Raising a lower bound with batches of operators: 8 electrons in 7 orbitals of thiirane

Thiirane (C₂H₄S, SMILES C1CS1, with its heavy atoms numbered from the left). Bond lengths in Å: C2–S, C1–S 1.80; C2–H6 1.08. We keep 8 electrons in 7 atom-centred combinations of RHF/6-31G orbitals, and freeze the other 24. They are 1 = sp(C2→H6), 2 = s(H6), 3 = sp(C1→S), 4 = sp(S→C1), 5 = sp(C2→S), 6 = sp(S→C2), 7 = p(S).

Let a_p and b_p remove an up and a down electron from orbital p, and E_pq = a_p†a_q + b_p†b_q. Then H = Σ h_pq E_pq + ½ Σ (pq|rs) (E_pq E_rs − δ_qr E_ps) is defined by these rounded integrals, with h_pq = h_qp and (pq|rs) = (qp|rs) = (rs|pq). Any others are set to zero. That can drop small repulsion integrals, apart from their mean field, which we add to h. With that and the rounding, this H is only a model of the active space. Energies are in millihartree.
h11 = −2949, h22 = −2284, h33 = −2630, h44 = −2926, h55 = −3088, h66 = −2996, h77 = −2763, h12 = −421, h13 = 26, h14 = 14, h15 = −160, h16 = −16, h17 = 50, h23 = −18, h24 = −15, h25 = −66, h26 = −36, h27 = −9, h34 = −333, h35 = −115, h36 = −124, h37 = 1, h45 = −119, h46 = −166, h47 = 1, h56 = −325, h57 = 4, h67 = 15
(11|11) = 808, (11|22) = 499, (11|33) = 299, (11|44) = 258, (11|55) = 635, (11|66) = 300, (11|77) = 250, (22|22) = 824, (22|33) = 218, (22|44) = 198, (22|55) = 376, (22|66) = 222, (22|77) = 200, (33|33) = 720, (33|44) = 371, (33|55) = 321, (33|66) = 304, (33|77) = 291, (44|44) = 555, (44|55) = 304, (44|66) = 473, (44|77) = 447, (55|55) = 719, (55|66) = 371, (55|77) = 290, (66|66) = 555, (66|77) = 447, (77|77) = 471
(12|12) = 14, (15|15) = 69, (25|25) = 5, (34|34) = 12, (46|46) = 39, (47|47) = 36, (56|56) = 12, (67|67) = 36
(11|13) = 9, (11|14) = 8, (11|15) = 16, (11|16) = 14, (11|17) = 13, (11|25) = 6, (11|36) = 6, (11|46) = 23, (11|56) = −7, (11|67) = −5, (22|12) = 24, (22|13) = 5, (22|15) = 13, (22|16) = 10, (22|17) = 6, (22|25) = −14, (22|46) = 10, (22|57) = −6, (22|67) = −9, (33|12) = −5, (33|13) = −9, (33|25) = 6, (33|34) = 13, (33|36) = 8, (33|45) = 7, (33|46) = 32, (33|56) = 7, (44|13) = −5, (44|14) = −6, (44|15) = 12, (44|16) = −10, (44|25) = 8, (44|34) = 21, (44|36) = 10, (44|45) = 6, (44|46) = 24, (44|56) = 5, (55|12) = −17, (55|15) = 30, (55|16) = 7, (55|25) = 16, (55|34) = 6, (55|36) = 7, (55|45) = 9, (55|46) = 33, (55|56) = 13, (66|14) = −5, (66|15) = 22, (66|16) = −9, (66|17) = −5, (66|25) = 10, (66|34) = 6, (66|36) = 6, (66|45) = 10, (66|46) = 24, (66|56) = 21, (77|15) = 13, (77|16) = −8, (77|25) = 8, (77|34) = 6, (77|36) = 5, (77|45) = 5, (77|46) = 15, (77|56) = 6
(15|56) = 7, (15|67) = −8, (34|46) = 6, (46|56) = 6, (47|67) = 8

E₀ is the lowest energy of this finite-basis H for 8 electrons with total spin 0. ⟨H⟩ is linear in the moments γ_pq = ⟨E_pq⟩ and Γ(pq|rs) = ⟨E_pq E_rs⟩ − δ_qr γ_ps, the spin-free one- and two-electron reduced density matrices (RDMs). As H is real, we can take the state to be real, with γ_pq = γ_qp and Γ(pq|rs) = Γ(rs|pq) = Γ(qp|sr). Minimizing ⟨H⟩ over all values of the moments that meet a chosen set of necessary conditions is a semidefinite program, and gives a lower bound (the variational 2-RDM method, or bootstrap).

Our operators are the excitations E_pq, the triplet excitations M_pq = √6 b_p†a_q, the singlet pairs S_pq = b_q a_p + b_p a_q, the triplet pairs T_pq = √6 a_q a_p, the hole pairs S† and T†, and c_p = √2 a_p and c†. The square roots only clear fractions. Averaging a state over all directions of its spin leaves γ and Γ unchanged, so we always do so, for trial states too. Then γ and Γ determine the averages of our operators' products.

The N-representability conditions that we impose are:
- Sum rules, two for the number of electrons and one for the total spin: Σ γ_pp = 8, Σ_r Γ(pq|rr) = 7γ_pq and Σ_r Γ(pr|rq) = −2γ_pq.
- Box bounds: 0 ≤ γ_pp ≤ 2, 0 ≤ Γ(pp|qq) ≤ 4, and any other γ is within ±1 and Γ within ±2.
- ⟨A†A⟩ ≥ 0 for each single operator A above.
- The square O†O has ⟨O†O⟩ ≥ 0 for every real combination O of the operators in a chosen basis, so that their moment matrix ⟨A†B⟩ is positive semidefinite. It has a block for each type of operator, and the constant 1 counts as type E. Complete blocks give the P (S, T), Q (S†, T†) and G (E, M) conditions.

This H is small enough to diagonalize, so we do that first. To make a trial state, we take the main kets of the exact lowest state, and optimize and round their amplitudes. This trial state, which we don't normalize, gives an upper bound. In its kets, pq creates the singlet pair a_p†b_q† + a_q†b_p†, and pp creates a_p†b_p†.
ψ = 50|12 34 56 77⟩ + 48|11 34 56 77⟩ + 44|11 34 66 77⟩ + 43|12 44 56 77⟩ + 41|11 44 56 77⟩ + 41|12 34 66 77⟩ + 38|11 33 66 77⟩ + 38|12 34 55 77⟩ + 37|12 33 56 77⟩ + 37|12 44 55 77⟩ + 36|11 33 56 77⟩ + 35|12 33 66 77⟩ + 34|11 34 55 77⟩ + 34|11 44 55 77⟩ + 34|22 34 56 77⟩ + 33|11 44 66 77⟩ + 31|12 44 66 77⟩ + 29|22 34 55 77⟩ + 29|22 44 56 77⟩ + 28|22 44 55 77⟩ + 26|22 33 56 77⟩ + 26|22 34 66 77⟩ + 24|12 33 55 77⟩ + 23|22 33 66 77⟩ + 22|11 33 55 77⟩ + 19|22 33 55 77⟩ + 19|22 44 66 77⟩ − 9|12 36 55 77⟩ − 8|11 33 45 77⟩ − 8|11 33 46 77⟩ + 8|11 35 44 77⟩ + 8|11 35 66 77⟩ − 8|11 36 55 77⟩ − 8|12 33 45 77⟩ + 8|12 35 44 77⟩ − 7|11 46 55 77⟩ − 7|12 33 46 77⟩ + 7|12 35 66 77⟩ − 7|12 46 55 77⟩ + 6|11 36 44 77⟩ + 6|11 45 66 77⟩ + 6|12 45 66 77⟩ − 6|22 33 45 77⟩ − 6|22 36 55 77⟩ + 5|11 27 34 66⟩ + 5|12 36 44 77⟩ + 5|22 35 44 77⟩ + 5|22 35 66 77⟩ − 5|22 46 55 77⟩ + 4|11 27 33 66⟩ + 4|11 27 34 56⟩ + 4|11 27 44 56⟩ + 4|11 27 44 66⟩ − 4|22 33 46 77⟩ + 3|11 23 56 77⟩ + 3|11 23 66 77⟩ + 3|11 24 56 77⟩ + 3|11 24 66 77⟩ + 3|11 27 33 56⟩ + 3|11 27 34 55⟩ + 3|11 27 44 55⟩ − 3|17 22 33 66⟩ − 3|17 22 34 56⟩ − 3|17 22 34 66⟩ − 3|17 22 44 56⟩ − 3|17 22 44 66⟩ + 3|22 36 44 77⟩ + 3|22 45 66 77⟩ + 2|11 23 55 77⟩ + 2|11 24 55 77⟩ + 2|11 27 33 55⟩ − 2|13 22 56 77⟩ − 2|13 22 66 77⟩ − 2|14 22 55 77⟩ − 2|14 22 56 77⟩ − 2|14 22 66 77⟩ + 2|15 26 34 77⟩ + 2|15 26 44 77⟩ − 2|17 22 33 56⟩ − 2|17 22 34 55⟩ − 2|17 22 44 55⟩ − |11 26 34 77⟩ − |12 33 44 56⟩ − |12 34 55 66⟩ − |23 44 56 77⟩ − |34 55 66 77⟩
Its energy is U ≈ −14714.356, and its correlation energy, counted from the determinant of its most occupied natural orbitals, is 49. The orbitals hold 1.15, 0.86, 0.96, 1.04, 0.97, 1.03 and 1.99 electrons. By the gap we mean U minus the lower bound, and by a gain or loss a rise or fall of the lower bound. We also solve with complete blocks beforehand, and use that bound and E₀ to judge our progress and decide when to stop.

We start from 99 operators, and add 19 by a quick search that, after each solve, takes the candidate with the highest estimated gain per operator. That gives this basis:
Complete blocks: c, c†
Block E: all but E17, E26, E27, E35, E37, E47, E52, E53, E54, E62, E64, E67, E72, E73 and E74
Block M: M11, M12, M13, M14, M21, M22, M23, M24, M31, M32, M33, M34, M41, M42, M43, M44, M46, M55, M56, M65, M66, M77
Block S: all but S15, S16, S17, S26, S27, S35, S36, S37, S45, S47, S57 and S67
Block S†: all but S15†, S16†, S17†, S25†, S26†, S27†, S35†, S36†, S37†, S45†, S47†, S57† and S67†
Block T: T12, T13, T14, T23, T24, T34, T46, T56
Block T†: T12†, T13†, T14†, T23†, T24†, T34†, T46†, T56†
The bound is then −14772.3.

For a large molecule, one solve for each operator is too slow, so here we add batches of up to 8. A candidate is an operator or small group that would give its block a negative eigenvalue at the minimizer, and its square is that of the lowest eigenvector. In each round we shortlist up to 80 candidates, by cheap estimates that use ψ. Choices are made before rounding, and ties or very near ties are broken arbitrarily. Gains, losses and computed bounds follow from the rounded gaps, so a very small gain or loss shows as zero. Moments, matrix entries, weights and other diagnostics are each rounded from unrounded values, so they can disagree in the last digits, or show as zero when small. Numbers are computed in floating point unless they are called proved. Proved bounds are rounded outwards, and the windows between them come from the printed numbers, as do percentages. By the minimizer we mean the optimal moments, taken near their analytic centre if they aren't unique.

If a square averages to −v at the minimizer, forcing it up to zero should raise the bound by about kv²/2, where k is its stiffness. A new operator often gains more than that, since it allows other squares too. One extra solve gives the stiffness of every square: 1/k = gᵀ(∇²Φ)⁻¹g, where g is the gradient of that average with respect to the independent moments, and Φ = −μ Σ log det is the interior-point solver's barrier, summed over the blocks and scalar inequalities, at the central path's point with μ = gap/200.

Candidates can overlap, if they push the minimizer the same way. With C_ij = g_iᵀ(∇²Φ)⁻¹g_j, the overlap of two is C_ij/√(C_ii C_jj), and a batch's joint estimate is the maximum of w·v − wᵀCw/2 over weights w ≥ 0. We fill batches in several ways: by violation per operator, by estimate per operator, by whatever adds most to the joint estimate per operator, and by estimate within each of the two most promising blocks, if that gives a full batch that is new. To offset the factors √6, we divide the violations in blocks M, T and T† by 3 before comparing them. We then solve again for each batch and keep the best. The gains of single candidates and pairs are shown only for comparison, and the pairs are mostly those with the lowest and highest overlaps.

The dual solution is a certificate: it writes ⟨H⟩ as the bound plus nonnegative terms, such as weighted squares. A term's slack is its value in ψ, so the slacks add up to the gap and show where the bound, or ψ, falls short. In a tight certificate, an operator's square can therefore have a large weight only if the operator nearly annihilates ψ. A certificate's split into squares isn't unique, so squares that we quote in different places can come from different splits.

Round 1. The gap is 57.9.
Terms with most slack, taking at most one from each block: the square of E11 + 0.91 E55 + 0.39 E22 − 2.49 + … with weight 192 has 10; the square of c5† + 0.99 c3† + 0.84 c4† + 0.83 c6† + … with weight 111 has 9.
The candidates in any of the batches:
add | lowest eigenvector of the enlarged matrix | eigenvalue −v | eigenvector's square in ψ | k | kv²/2 | gain
E17 | 0.7 E11 − 0.4 E12 + 0.4 E17 − 0.3 E77 + … | −0.16 | 0.093 | 25 | 0.3 | 11.5
E26 | 0.6 E26 + 0.5 E55 + 0.2 E65 − 0.2 E25 + … | −0.51 | 0.030 | 1.4 | 0.2 | 1.5
E35 | 0.7 E35 + 0.3 E46 + 0.3 E12 − 0.2 E11 + … | −0.37 | 0.038 | 0.32 | <0.1 | 0.6
E52 | 0.6 E52 − 0.3 E51 − 0.3 E56 + 0.3 E11 + … | −0.30 | 0.020 | 7.4 | 0.3 | 4.5
E54 | 0.5 E54 − 0.4 E22 − 0.3 E12 + 0.3 E11 + … | −0.19 | 0.040 | 20 | 0.4 | 2.7
E62 | 0.7 E62 + 0.5 E55 + 0.2 E51 − 0.2 E77 + … | −0.47 | 0.040 | 0.94 | 0.1 | 1.7
E64 | 0.6 E64 − 0.4 E63 − 0.3 E22 + 0.3 E11 + … | −0.27 | 0.034 | 13 | 0.5 | 6.3
E67 | 0.5 E67 + 0.4 E57 − 0.3 E15 + 0.3 E51 + … | −0.10 | 0.028 | 6.6 | <0.1 | 0.4
E72 | 0.7 E72 + 0.4 E76 + 0.2 E56 − 0.2 E33 + … | −0.34 | 0.029 | 0.24 | <0.1 | 1.7
E74 | 0.7 E74 + 0.5 E76 − 0.4 E14 − 0.3 E75 + … | −0.32 | 0.012 | 0.41 | <0.1 | 1.8
M17 | 0.6 M21 + 0.4 M77 − 0.4 M17 − 0.3 M22 + … | −0.43 | 0.23 | 0.87 | 0.1 | 4.4
M64 | 0.4 M77 − 0.4 M12 + 0.4 M43 − 0.4 M64 + … | −0.18 | 0.12 | 33 | 0.5 | 1.0
S15 | 0.6 S15 + 0.5 S22 − 0.4 S25 − 0.3 S13 + … | −0.40 | 0.064 | 0.89 | 0.1 | 3.8
S25† | 0.5 S25† + 0.4 S56† + 0.3 S66† − 0.3 S14† + … | −0.28 | 0.13 | 17 | 0.7 | 3.1
S27† | 0.7 S27† + 0.6 S11† + 0.4 S77† − 0.2 S22† + … | −0.36 | 0.026 | 0.11 | <0.1 | 3.3
S35† | 0.6 S35† + 0.5 S33† + 0.4 S55† + 0.3 S34† + … | −0.33 | 0.048 | 0.20 | <0.1 | 0.2
T16, T25 | 0.7 T56 − 0.6 T25 + 0.4 T16 + 0.1 T24 + … | −0.54 | 0.050 | 7.1 | 1.0 | 1.4
T16†, T25† | 0.6 T56† − 0.5 T25† + 0.5 T16† + 0.2 T14† + … | −0.61 | 0.046 | 6.2 | 1.2 | 2.9
Some pairs of them:
one | other | overlap | gain from both
E17 | E64 | 0.66 | 17.1
E17 | M64 | 0.03 | 12.3
E52 | E67 | −0.62 | 5.5
T16, T25 | T16†, T25† | 0.80 | 3.4
The batches:
filled by | candidates | sum of estimates | joint estimate | gain
most violated | E26; E62; S15; E35; S27†; E72; S35†; E74 | 0.4 | 0.4 | 19.2
highest estimates | S25†; T16†, T25†; M64; T16, T25; E64; E54 | 4.3 | 2.3 | 12.9
best joint estimate | S25†; E64; M64; T16†, T25†; M17; E52; E67 | 3.3 | 2.8 | 20.1
block E only | E64; E54; E52; E17; E26; E62; E67; E74 | 1.8 | 1.8 | 30.4
We keep E17, E26, E52, E54, E62, E64, E67 and E74. The operator E67 + E57 puts an electron into the bonding combination of sp(S→C2) and sp(C2→S), φ6 + φ5 (where φ_p is orbital p), which already holds 1.96 electrons. So its square averages to only 0.085 in ψ, against 1.0 for E67 alone.

Round 2. The gap is 27.48.
The off-diagonal moments that lower the minimizer's energy most, relative to ψ, are γ35 = 0.26 (0.17 in ψ; coefficient −230 in ⟨H⟩, counting every term with this moment), γ15 = 0.022 (−0.001 in ψ; coefficient −320 in ⟨H⟩), γ17 = −0.11 (−0.07 in ψ; coefficient 100 in ⟨H⟩) and Γ(46|64) = −0.58 (−0.50 in ψ; coefficient 39 in ⟨H⟩).
The candidates in any of the batches:
add | eigenvector | −v | in ψ | k | kv²/2 | gain
E35 | 0.7 E35 + 0.4 E12 − 0.3 E44 − 0.3 E66 + … | −0.36 | 0.031 | 0.14 | 0.01 | 1.36
E47 | 0.5 E42 − 0.4 E41 + 0.4 E62 − 0.2 E47 + … | −0.039 | 0.033 | 140 | 0.11 | 0.29
E53 | 0.7 E53 + 0.3 E12 − 0.3 E66 − 0.3 E44 + … | −0.32 | 0.039 | 0.19 | 0.01 | 1.08
E72 | 0.8 E72 − 0.2 E33 − 0.2 E55 − 0.2 E44 + … | −0.16 | 0.013 | 0.12 | <0.01 | 0.80
E73 | 0.7 E73 − 0.5 E76 − 0.4 E13 − 0.2 E24 + … | −0.15 | 0.007 | 0.12 | <0.01 | 0.00
M15 | 0.5 M66 − 0.4 M22 + 0.4 M21 + 0.09 M15 + … | −0.0074 | 0.040 | 150 | <0.01 | 0.06
M16 | 0.6 M56 + 0.5 M66 + 0.3 M12 + 0.09 M16 + … | −0.0075 | 0.034 | 840 | 0.02 | 0.12
M17 | 0.6 M77 + 0.5 M12 + 0.4 M21 − 0.2 M17 + … | −0.10 | 0.029 | 0.57 | <0.01 | 0.62
M25 | 0.7 M23 + 0.5 M13 − 0.3 M25 + 0.1 M12 + … | −0.17 | 0.15 | 0.13 | <0.01 | 0.10
M26 | 0.5 M21 + 0.5 M56 + 0.4 M66 − 0.07 M26 + … | −0.0069 | 0.037 | 580 | 0.01 | 0.05
M35 | 0.5 M35 + 0.4 M46 − 0.4 M12 − 0.3 M43 + … | −0.36 | 0.067 | 0.027 | <0.01 | 0.00
M61 | 0.6 M12 + 0.4 M34 + 0.3 M55 − 0.05 M61 + … | −0.0030 | 0.012 | 940 | <0.01 | 0.05
M64 | 0.5 M33 + 0.5 M43 − 0.4 M66 − 0.2 M64 + … | −0.032 | 0.015 | 280 | 0.14 | 0.39
S15 | 0.6 S15 − 0.5 S13 + 0.5 S23 − 0.4 S25 + … | −0.18 | 0.023 | 0.14 | <0.01 | 0.10
S35 | 0.6 S35 − 0.5 S55 + 0.4 S56 − 0.3 S46 + … | −0.14 | 0.031 | 0.10 | <0.01 | 0.22
S45 | 0.5 S33 + 0.5 S45 − 0.5 S34 − 0.4 S46 + … | −0.14 | 0.019 | 0.054 | <0.01 | 0.01
S16† | 0.5 S56† − 0.5 S44† + 0.4 S55† − 0.1 S16† + … | −0.0048 | 0.0075 | 2400 | 0.03 | 0.06
S25† | 0.7 S23† + 0.4 S13† + 0.3 S25† + 0.2 S24† + … | −0.049 | 0.048 | 17 | 0.02 | 0.08
S35† | 0.6 S35† + 0.5 S55† + 0.4 S33† + 0.3 S56† + … | −0.19 | 0.026 | 0.094 | <0.01 | 0.01
T16† | 0.9 T56† + 0.3 T12† − 0.2 T34† + 0.09 T16† + … | −0.0070 | 0.015 | 3900 | 0.10 | 0.23
T26† | 0.9 T56† + 0.4 T12† − 0.2 T46† − 0.06 T26† + … | −0.0046 | 0.012 | 7000 | 0.07 | 0.20
Some pairs of them:
one | other | overlap | gain from both
E72 | M15 | 0.00 | 0.83
M25 | S15 | 0.73 | 0.19
S35 | S35† | −0.69 | 4.51
T16† | T26† | 0.73 | 0.26
The batches:
filled by | candidates | sum of estimates | joint estimate | gain
most violated | E35; E53; S35†; S15; E72; E73; S35; S45 | 0.02 | 0.02 | 12.98
highest estimates | M64; E47; T16†; T26†; S16†; M16; S25†; M26 | 0.50 | 0.37 | 1.18
best joint estimate | M64; E47; T16†; S25†; M16; M61; E53; S16† | 0.43 | 0.39 | 2.09
block M only | M64; M16; M26; M61; M15; M17; M25; M35 | 0.17 | 0.20 | 1.48
We keep E35, E53, E72, E73, S15, S35, S45 and S35†. The operator E35 + E45 puts an electron into the bonding combination of sp(C1→S) and sp(S→C1), φ3 + φ4, which already holds 1.96 electrons. So its square averages to only 0.074 in ψ, against 0.54 for E35 alone. The new certificate has E35 in the square of E35 + 0.94 E55 + 0.56 E45 − 0.48 E33 − 1.57 + …, with weight 45, and its cross terms with E35 supply −185 of the coefficient −230 of γ35 in ⟨H⟩.

Round 3. The gap is 14.50.
Terms with most slack: the square of E11 + 0.81 E22 − 0.37 E15 − 0.55 + … with weight 144 has 1.7; the square of S77† + 0.32 S56† + 0.27 S66† + 0.27 S55† + … with weight 33 has 1.1; the square of S34 − 0.71 S33 − 0.66 S44 + 0.48 S56 + … with weight 18 has 0.8.
Off the diagonal, the energy is lowered most by γ15 = 0.021 (−0.001 in ψ; coefficient −320 in ⟨H⟩), γ36 = 0.027 (0.012 in ψ; coefficient −248 in ⟨H⟩), γ35 = 0.187 (0.171 in ψ; coefficient −230 in ⟨H⟩) and γ45 = 0.030 (0.015 in ψ; coefficient −238 in ⟨H⟩).
The candidates in any of the batches:
add | eigenvector | −v | in ψ | k | kv²/2 | gain
E27 | 0.5 E17 + 0.4 E27 − 0.4 E55 + 0.3 E66 + … | −0.052 | 0.011 | 84 | 0.11 | 0.19
E37, E47 | 0.5 E47 + 0.5 E37 − 0.4 E62 − 0.3 E52 + … | −0.13 | 0.012 | 47 | 0.40 | 0.64
M17 | 0.5 M77 − 0.4 M22 + 0.3 M21 − 0.2 M17 + … | −0.045 | 0.015 | 690 | 0.70 | 1.10
M27 | 0.5 M77 − 0.5 M22 + 0.4 M21 + 0.1 M27 + … | −0.048 | 0.015 | 620 | 0.71 | 1.02
M35 | 0.4 M65 + 0.4 M35 − 0.4 M77 + 0.4 M55 + … | −0.032 | 0.013 | 680 | 0.35 | 0.91
M36 | 0.5 M66 + 0.4 M56 + 0.4 M36 + 0.3 M46 + … | −0.033 | 0.019 | 800 | 0.44 | 0.82
M53 | 0.5 M33 + 0.5 M43 + 0.3 M44 + 0.2 M53 + … | −0.030 | 0.010 | 1200 | 0.54 | 0.94
M54 | 0.4 M33 + 0.4 M44 + 0.3 M65 + 0.2 M54 + … | −0.032 | 0.0094 | 730 | 0.37 | 0.70
M63 | 0.5 M65 + 0.4 M43 + 0.3 M21 − 0.2 M63 + … | −0.023 | 0.012 | 730 | 0.19 | 0.32
M64 | 0.5 M65 + 0.4 M33 + 0.4 M43 − 0.2 M64 + … | −0.030 | 0.012 | 620 | 0.28 | 0.49
S26 | 0.5 S26 − 0.4 S23 + 0.4 S34 − 0.3 S44 + … | −0.017 | 0.016 | 700 | 0.10 | 0.11
S27 | 0.5 S11 − 0.5 S22 + 0.3 S55 + 0.2 S27 + … | −0.019 | 0.014 | 350 | 0.06 | 0.30
S36 | 0.6 S36 + 0.4 S55 − 0.4 S66 − 0.3 S35 + … | −0.025 | 0.0089 | 740 | 0.23 | 0.30
S36† | 0.6 S77† + 0.5 S36† + 0.3 S46† + 0.3 S35† + … | −0.047 | 0.017 | 160 | 0.18 | 0.90
S45† | 0.5 S45† + 0.4 S44† + 0.4 S34† + 0.3 S35† + … | −0.018 | 0.0054 | 2200 | 0.36 | 0.60
S57† | 0.7 S57† − 0.4 S24† + 0.3 S13† − 0.3 S23† + … | −0.083 | 0.014 | 76 | 0.26 | 0.26
S67† | 0.8 S67† − 0.3 S24† + 0.3 S13† − 0.3 S23† + … | −0.075 | 0.023 | 84 | 0.24 | 0.26
T17 | 0.9 T12 + 0.3 T56 − 0.2 T34 − 0.1 T17 + … | −0.021 | 0.0073 | 3300 | 0.73 | 0.72
T27 | 0.9 T12 + 0.3 T56 − 0.2 T34 − 0.1 T27 + … | −0.021 | 0.0067 | 3200 | 0.71 | 0.73
T15† | 0.7 T56† + 0.5 T34† + 0.4 T12† − 0.05 T15† + … | −0.0014 | 0.0028 | 25000 | 0.02 | 0.06
T16† | 0.8 T56† + 0.5 T12† + 0.4 T34† + 0.05 T16† + … | −0.0016 | 0.0033 | 18000 | 0.02 | 0.07
T35† | 0.7 T34† − 0.5 T56† + 0.4 T35† − 0.2 T12† + … | −0.039 | 0.0070 | 2800 | 2.1 | 2.66
T36† | 0.7 T56† − 0.4 T34† + 0.4 T36† + 0.3 T12† + … | −0.020 | 0.0063 | 2800 | 0.56 | 0.71
T37† | 0.7 T37† + 0.4 T34† + 0.3 T13† − 0.3 T24† + … | −0.016 | 0.015 | 130 | 0.02 | 0.01
T45† | 0.8 T34† − 0.4 T45† − 0.2 T46† − 0.2 T12† + … | −0.024 | 0.0051 | 3300 | 1.0 | 1.19
T47† | 0.8 T47† + 0.4 T34† + 0.3 T13† + 0.2 T56† + … | −0.016 | 0.012 | 120 | 0.02 | 0.02
T67† | 0.8 T67† + 0.4 T14† − 0.4 T23† − 0.2 T24† + … | −0.068 | 0.025 | 97 | 0.22 | 0.23
Some pairs of them:
one | other | overlap | gain from both
E37, E47 | S57† | 0.93 | 0.65
S36† | S57† | −0.18 | 1.30
S45† | T47† | 0.02 | 0.62
T17 | T27 | 0.88 | 0.77
The batches:
filled by | candidates | sum of estimates | joint estimate | gain
most violated | S57†; S67†; E37, E47; E27; S36†; S36; T67† | 1.64 | 1.0 | 2.00
highest estimates | T35†; T45†; T27; M17; M27; T17; T36†; M53 | 7.05 | 2.9 | 3.78
best joint estimate | T35†; M17; S45†; S36; S36†; S57†; S27; S26 | 3.99 | 3.7 | 4.60
block T† only | T35†; T45†; T36†; T67†; T16†; T15†; T37†; T47† | 3.96 | 2.3 | 3.26
block M only | M17; M27; M53; M36; M54; M35; M64; M63 | 3.58 | 1.7 | 3.83
We keep M17, S26, S27, S36, S36†, S45†, S57† and T35†.

Round 4. The gap is 9.90.
Off the diagonal, the energy is lowered most by γ15 = 0.020 (−0.001 in ψ; coefficient −320 in ⟨H⟩), γ36 = 0.022 (0.012 in ψ; coefficient −248 in ⟨H⟩) and γ17 = −0.098 (−0.075 in ψ; coefficient 100 in ⟨H⟩).
The candidates in any of the batches:
add | eigenvector | −v | in ψ | k | kv²/2 | gain
E27 | 0.5 E17 + 0.4 E27 − 0.4 E55 + 0.3 E66 + … | −0.030 | 0.010 | 51 | 0.02 | 0.04
E37, E47 | 0.4 E47 + 0.4 E37 + 0.4 E15 − 0.3 E16 + … | −0.034 | 0.011 | 52 | 0.03 | 0.31
E47 | 0.4 E76 + 0.3 E74 + 0.3 E15 + 0.1 E47 + … | −0.0089 | 0.012 | 1000 | 0.04 | 0.14
M35 | 0.5 M22 − 0.4 M55 − 0.3 M35 − 0.3 M46 + … | −0.016 | 0.013 | 1400 | 0.18 | 0.31
M36 | 0.4 M66 − 0.4 M11 + 0.4 M36 + 0.3 M12 + … | −0.023 | 0.012 | 990 | 0.26 | 0.38
M45 | 0.5 M11 − 0.5 M12 + 0.3 M45 − 0.3 M46 + … | −0.011 | 0.0094 | 870 | 0.05 | 0.13
M53 | 0.5 M43 + 0.5 M33 + 0.4 M65 + 0.2 M53 + … | −0.010 | 0.0078 | 2200 | 0.11 | 0.23
M54 | 0.4 M44 + 0.4 M65 + 0.3 M33 + 0.2 M54 + … | −0.011 | 0.0074 | 1300 | 0.08 | 0.20
M63 | 0.6 M65 + 0.3 M43 − 0.3 M66 − 0.1 M63 + … | −0.0075 | 0.0082 | 1400 | 0.04 | 0.10
M71 | 0.7 M71 − 0.3 M22 − 0.3 M65 − 0.3 M12 + … | −0.017 | 0.0076 | 280 | 0.04 | 0.08
M72 | 0.7 M72 − 0.5 M21 − 0.3 M11 − 0.2 M12 + … | −0.030 | 0.0085 | 72 | 0.03 | 0.04
S15† | 0.7 S57† − 0.4 S56† − 0.3 S55† − 0.2 S15† + … | −0.0052 | 0.0067 | 2000 | 0.03 | 0.06
S17† | 0.7 S17† − 0.3 S46† + 0.3 S12† + 0.3 S22† + … | −0.035 | 0.0079 | 68 | 0.04 | 0.10
S27† | 0.7 S27† − 0.4 S46† + 0.2 S35† + 0.2 S66† + … | −0.023 | 0.0088 | 85 | 0.02 | 0.05
S37† | 0.7 S37† + 0.3 S66† + 0.3 S14† − 0.3 S22† + … | −0.014 | 0.0052 | 100 | 0.01 | 0.01
S47† | 0.8 S47† − 0.2 S45† − 0.2 S35† − 0.2 S13† + … | −0.015 | 0.0066 | 93 | 0.01 | 0.04
S67† | 0.7 S67† + 0.3 S13† + 0.3 S57† + 0.3 S35† + … | −0.020 | 0.0075 | 180 | 0.04 | 0.10
T15† | 0.8 T56† + 0.5 T34† + 0.2 T12† − 0.05 T15† + … | −0.0017 | 0.0029 | 31000 | 0.04 | 0.10
T16† | 0.9 T56† + 0.5 T34† + 0.2 T12† + 0.06 T16† + … | −0.0025 | 0.0035 | 25000 | 0.08 | 0.15
T25† | 0.9 T56† + 0.4 T34† + 0.1 T12† + 0.04 T25† + … | −0.0016 | 0.0032 | 32000 | 0.04 | 0.09
T26† | 0.9 T56† + 0.4 T34† + 0.2 T12† − 0.04 T26† + … | −0.0022 | 0.0034 | 26000 | 0.06 | 0.13
T36† | 0.7 T34† + 0.5 T56† + 0.4 T36† + 0.2 T35† + … | −0.0057 | 0.0042 | 5200 | 0.08 | 0.23
T37† | 0.7 T37† − 0.5 T56† + 0.3 T12† − 0.2 T14† + … | −0.0083 | 0.0039 | 230 | 0.01 | 0.01
T45† | 0.8 T56† − 0.4 T45† + 0.3 T34† − 0.3 T35† + … | −0.0058 | 0.0051 | 4600 | 0.08 | 0.17
T67† | 0.6 T67† − 0.6 T34† + 0.3 T12† + 0.2 T14† + … | −0.0069 | 0.0052 | 240 | 0.01 | 0.01
Some pairs of them:
one | other | overlap | gain from both
M35 | M63 | −0.09 | 0.44
S17† | S27† | 0.84 | 0.10
T25† | T26† | 0.86 | 0.14
The batches:
filled by | candidates | sum of estimates | joint estimate | gain
most violated | S17†; E27; S27†; S67†; E37, E47; S47†; S37† | 0.17 | 0.10 | 0.60
highest estimates | M36; M35; M53; T36†; M54; T45†; T16†; T26† | 0.93 | 0.57 | 1.12
best joint estimate | M36; M53; T16†; M35; M71; E47; T36†; S15† | 0.82 | 0.66 | 1.21
block M only | M36; M35; M53; M54; M45; M71; M63; M72 | 0.79 | 0.51 | 1.12
block T† only | T36†; T45†; T16†; T26†; T15†; T25†; T37†; T67† | 0.40 | 0.22 | 0.57
We keep E47, M35, M36, M53, M71, S15†, T16† and T36†.

With 32 operators added, the bound is −14723.05 and the gap is 8.69. We stop here, because little is left to gain in this way.

To judge what completing one block would gain, we can add up kv²/2 over the negative eigenvectors that it would have at the last minimizer:
block | lowest eigenvalue | Σ kv²/2 | gain
E | −0.033 | 0.04 | 0.16
M | −0.076 | 0.26 | 0.92
S | −0.011 | 0.08 | 0.12
S† | −0.041 | 0.15 | 0.43
T | −0.0023 | 0.01 | 0.01
T† | −0.031 | 0.06 | 0.26
Completing every block, which gives all of P, Q and G, would leave a gap of 7.25. Adding the T1 and T2 conditions as well, ⟨O†O + OO†⟩ ≥ 0 for every cubic O, would leave 3.56.

The sum-of-squares certificate for the conditions that we chose, rounded to rational numbers and verified in exact arithmetic, proves E₀ ≥ −14723.05. These are some of its main squares:
weight | operator | slack
599 | E11 + 0.43 E22 + 0.4 E55 − 1.83 + … | 0.9
342 | E22 + 0.5 E12 − 0.35 E21 − 1.15 + … | 0.4
251 | E33 + 0.47 E43 − 0.41 E34 − 0.92 + … | 0.5
138 | E55 + 0.54 E65 − 0.46 E56 − 0.79 + … | 0.7
124 | M11 + 0.5 M22 − 0.32 M12 + 0.29 M66 + … | 0.4
53 | M66 + 0.85 M44 + 0.71 M33 + 0.68 M22 + … | 0.2
The sum E11 + E22 counts the electrons in sp(C2→H6) and s(H6) together, and that number fluctuates much less than its parts: its variance is 0.0091 in ψ, against 0.40 for E11 alone.
The operator E22 − 0.9 E21 takes an electron from the antibonding combination of s(H6) and sp(C2→H6), φ2 − 0.9φ1, which holds only 0.03 electrons. So its square averages to only 0.068 in ψ, against 1.1 for E22 alone.
The operator E33 − E34 takes an electron from the antibonding combination of sp(C1→S) and sp(S→C1), φ3 − φ4, which holds only 0.04 electrons. So its square averages to only 0.11 in ψ, against 1.3 for E33 alone.

With the trial state, we have proved −14723.05 ≤ E₀ ≤ −14714.35, a window of 8.70, or 18% of ψ's correlation energy. Our earlier diagonalization gave E₀ ≈ −14717.86, so the lower bound is off by 5.19 and the upper by 3.51.